Choosing moments to bound the energy of a seven-site cluster with 13 bonds in the Hubbard model

The seven sites have one orbital each, and the 13 bonds are 1–2–…–7, 1–3, 1–5, 1–7, 3–6, 4–6, 4–7 and 5–7. The Hamiltonian is H = −t Σ hᵢⱼ + U Σ nᵢ↑nᵢ↓, where hᵢⱼ = Σσ (c†ᵢσ cⱼσ + h.c.) hops along a bond. Here t = −1 and U = 8, so energies are in units of |t|.

E₀ is the lowest energy of this finite lattice model with seven electrons. Which of 10 families of constraints raise a lower bound on it most cheaply?

Bounds are rounded outwards (lower ones down, upper ones up), and in the table of candidates, shares between 1.5% and 2% are rounded down. Unless stated otherwise, gaps and percentages come from the printed numbers.

The one-electron levels are −2.414, −1.177, −1 (twice), 0.414, 1.322 and 3.856, so seven free electrons leave an open shell, with three in the two orbitals at −1, at a total of −10.18. With the interaction, the best determinant found gives E₀ ≤ −2.324, and a Lanczos vector of spin 1/2 over 1225 determinants gives E₀ ≤ −2.768. Their difference, 0.444, serves as the correlation energy.

A ground state chosen with total Sᶻ = ½ makes the matrix ⟨A†B⟩ positive semidefinite for A, B in any list of operators, and has ⟨A†(Σnᵢ − 7)⟩ = ⟨A†(Sᶻ − ½)⟩ = 0, so the least ⟨H⟩ under these conditions is a lower bound. The first list has 1, cᵢσ, nᵢ, nᵢ↑nᵢ↓, cᵢ↑cᵢ↓, the spins Sᵢ and their adjoints. Averaging over the eight permutations of the sites that preserve H leaves 91 unknown moments, and the bound is −10.147. No state has the optimal moments found. They make site 2 empty, single and double with probabilities p₀ = 0.000, p₁ = 1.000 and p₂ = 0.000, for which Cauchy–Schwarz limits √(⟨h₁₂⟩² + ⟨h₂₃⟩²) to √(8p₁)(√p₀ + √p₂) = 0.00, yet they have √(1.342² + 1.342²) = 1.90.

At site 1 the equations of motion are
  [c₁↑, H] = c₂↑ + c₃↑ + c₅↑ + c₇↑ + 8n₁↓c₁↑,
  [n₁↓c₁↑, H] = 8n₁↓c₁↑ + (n₁↓c₂↑ − S⁻₁c₂↓ + c†₂↓c₁↑c₁↓) + (n₁↓c₃↑ − S⁻₁c₃↓ + c†₃↓c₁↑c₁↓) + (n₁↓c₅↑ − S⁻₁c₅↓ + c†₅↓c₁↑c₁↓) + (n₁↓c₇↑ − S⁻₁c₇↓ + c†₇↓c₁↑c₁↓).
They suggest some of these 10 candidates, each taken together with adjoints, spin-rotated images and i ↔ j:
- Hubbard operators: nᵢ↓cᵢ↑ on the 7 sites
- bond hops: c†ᵢσ cⱼσ′ on the 13 bonds
- bond pairs: cᵢσ cⱼσ′ on the 13 bonds
- spin-dressed electrons: Sᶻᵢcⱼ↑ + S⁻ᵢcⱼ↓ on the 13 bonds
- pair-dressed holes: c†ⱼ↓cᵢ↑cᵢ↓ on the 13 bonds
- assisted hops: Σσ (nᵢ,−σ − ½)c†ᵢσ cⱼσ on the 13 bonds
- distant spin dressings: Sᶻᵢcₖ↑ + S⁻ᵢcₖ↓ on the 8 pairs i, k two bonds apart
- distant pair dressings: c†ₖ↓cᵢ↑cᵢ↓ on the 8 pairs i, k two bonds apart
- three-site density matrices: ρ ⪰ 0 on the 23 connected triples
- stationarity conditions: ⟨[H, A†B]⟩ = 0, true of any eigenstate, for A and B of the form cᵢ↑ or nᵢ↓cᵢ↑

Each round tries every candidate left. The table gives the share of the remaining gap that it closes, and in brackets the moments that it adds. Of those that close at least 2% and a third of the round's largest share, the best per added moment is kept. A row ends when its family is kept. We stop after six rounds. Figures for sets whose bounds aren't printed use unrounded values.

candidate | round 1 | round 2 | round 3 | round 4 | round 5 | round 6
Hubbard operators | 77% (36)
bond hops | 77% (244) | 19% (230) | 4% (176) | 2% (147) | 7% (114) | 7% (94)
bond pairs | 63% (131) | 3% (117) | 0% (93) | 0% (93) | 2% (54) | 2% (49)
spin-dressed electrons | 0% (198) | 69% (217)
pair-dressed holes | 44% (161) | 5% (199) | 12% (300) | 16% (352)
assisted hops | 64% (232) | 23% (206) | 0.3% (188) | 0.2% (171) | 0.4% (138) | 0.3% (138)
distant spin dressings | 0% (96) | 10% (116) | 32% (213)
distant pair dressings | 8% (81) | 1% (105) | 1% (199) | 2% (220) | 14% (208)
three-site density matrices | 74% (819) | 46% (783) | 24% (642) | 12% (600) | 16% (477) | 11% (459)
stationarity conditions | 0% (38) | 0.5% (30) | 0.4% (30) | 1.7% (30) | 2% (16) | 3% (8)

round | added | moments | largest block | seconds for the kept set | E₀ ≥ | gap/correlation energy
1 | Hubbard operators | 127 | 8 | 0.1 | −4.434 | 375%
2 | spin-dressed electrons | 344 | 14 | 0.3 | −3.283 | 116%
3 | distant spin dressings | 557 | 18 | 0.8 | −3.119 | 79%
4 | pair-dressed holes | 909 | 26 | 2.1 | −3.063 | 66%
5 | distant pair dressings | 1117 | 30 | 3.0 | −3.021 | 57%
6 | bond hops | 1211 | 30 | 3.5 | −3.003 | 53%

The spin-dressed electrons work together with the Hubbard operators: they raise the bound by under 0.001 in round 1, but by 1.151 in round 2. Once the Hubbard operators are in, the gain from bond hops falls from 5.681 to 0.317. Leaving one family out of the final set multiplies its gap by 3.4 (Hubbard operators), 3.9 (spin-dressed electrons), 1.65 (distant spin dressings), 1.40 (pair-dressed holes), 1.17 (distant pair dressings) and 1.08 (bond hops).

Here are some uncertified moments of the optima found, beside the symmetry-averaged trial state's. Spin correlations are left out where the energy needn't fix them yet.

moment | round 1 | round 2 | round 6 | trial state
⟨n₁⟩ | 1.004 | 1.004 | 1.003 | 1.012
⟨n₂⟩ | 0.998 | 1.004 | 1.006 | 1.002
⟨n₄⟩ | 0.998 | 0.997 | 0.997 | 0.994
⟨n₁↑n₁↓⟩ | 0.061 | 0.060 | 0.055 | 0.051
⟨n₂↑n₂↓⟩ | 0.035 | 0.044 | 0.041 | 0.024
⟨n₄↑n₄↓⟩ | 0.046 | 0.046 | 0.045 | 0.033
⟨h₁₂⟩ | −0.700 | −0.652 | −0.618 | −0.376
⟨h₁₃⟩ | −0.529 | −0.344 | −0.293 | −0.366
⟨h₁₅⟩ | −0.551 | −0.530 | −0.477 | −0.476
⟨h₄₅⟩ | −0.475 | −0.386 | −0.382 | −0.444
⟨h₄₆⟩ | −0.567 | −0.387 | −0.339 | −0.013
⟨S₁·S₂⟩ | – | −0.314 | −0.351 | −0.139
⟨S₁·S₃⟩ | – | −0.100 | −0.013 | −0.245
⟨S₁·S₅⟩ | – | −0.249 | −0.211 | −0.372
⟨S₄·S₅⟩ | – | −0.224 | −0.179 | −0.342
⟨S₄·S₆⟩ | – | −0.081 | −0.052 | 0.215

With the multipliers checked in interval arithmetic, the families kept give −3.003 ≤ E₀ ≤ −2.768. For other values of U, here is the bracket with the first list and Hubbard operators, and the share of it that one more family closes.

U | −8 | −2 | 1 | 2 | 4 | 16
E₀ ≤ | −29.099 | −13.996 | −8.579 | −7.166 | −4.938 | −1.558
E₀ ≥ | −30.742 | −14.550 | −8.758 | −7.762 | −6.278 | −2.671
bond hops | 13% | 40% | 44% | 39% | 26% | 17%
bond pairs | 0% | 0% | 0% | 5% | 5% | 2%
spin-dressed electrons | 12% | 35% | 69% | 70% | 64% | 85%
pair-dressed holes | 22% | 33% | 30% | 25% | 11% | 4%
assisted hops | 5% | 3% | 0.1% | 12% | 17% | 33%
distant spin dressings | 4% | 4% | 5% | 7% | 9% | 9%
distant pair dressings | 11% | 5% | 2% | 2% | 1% | 0.2%
three-site density matrices | 44% | 52% | 48% | 54% | 46% | 55%
stationarity conditions | 3% | 3% | 0.2% | 0.2% | 0.2% | 0.1%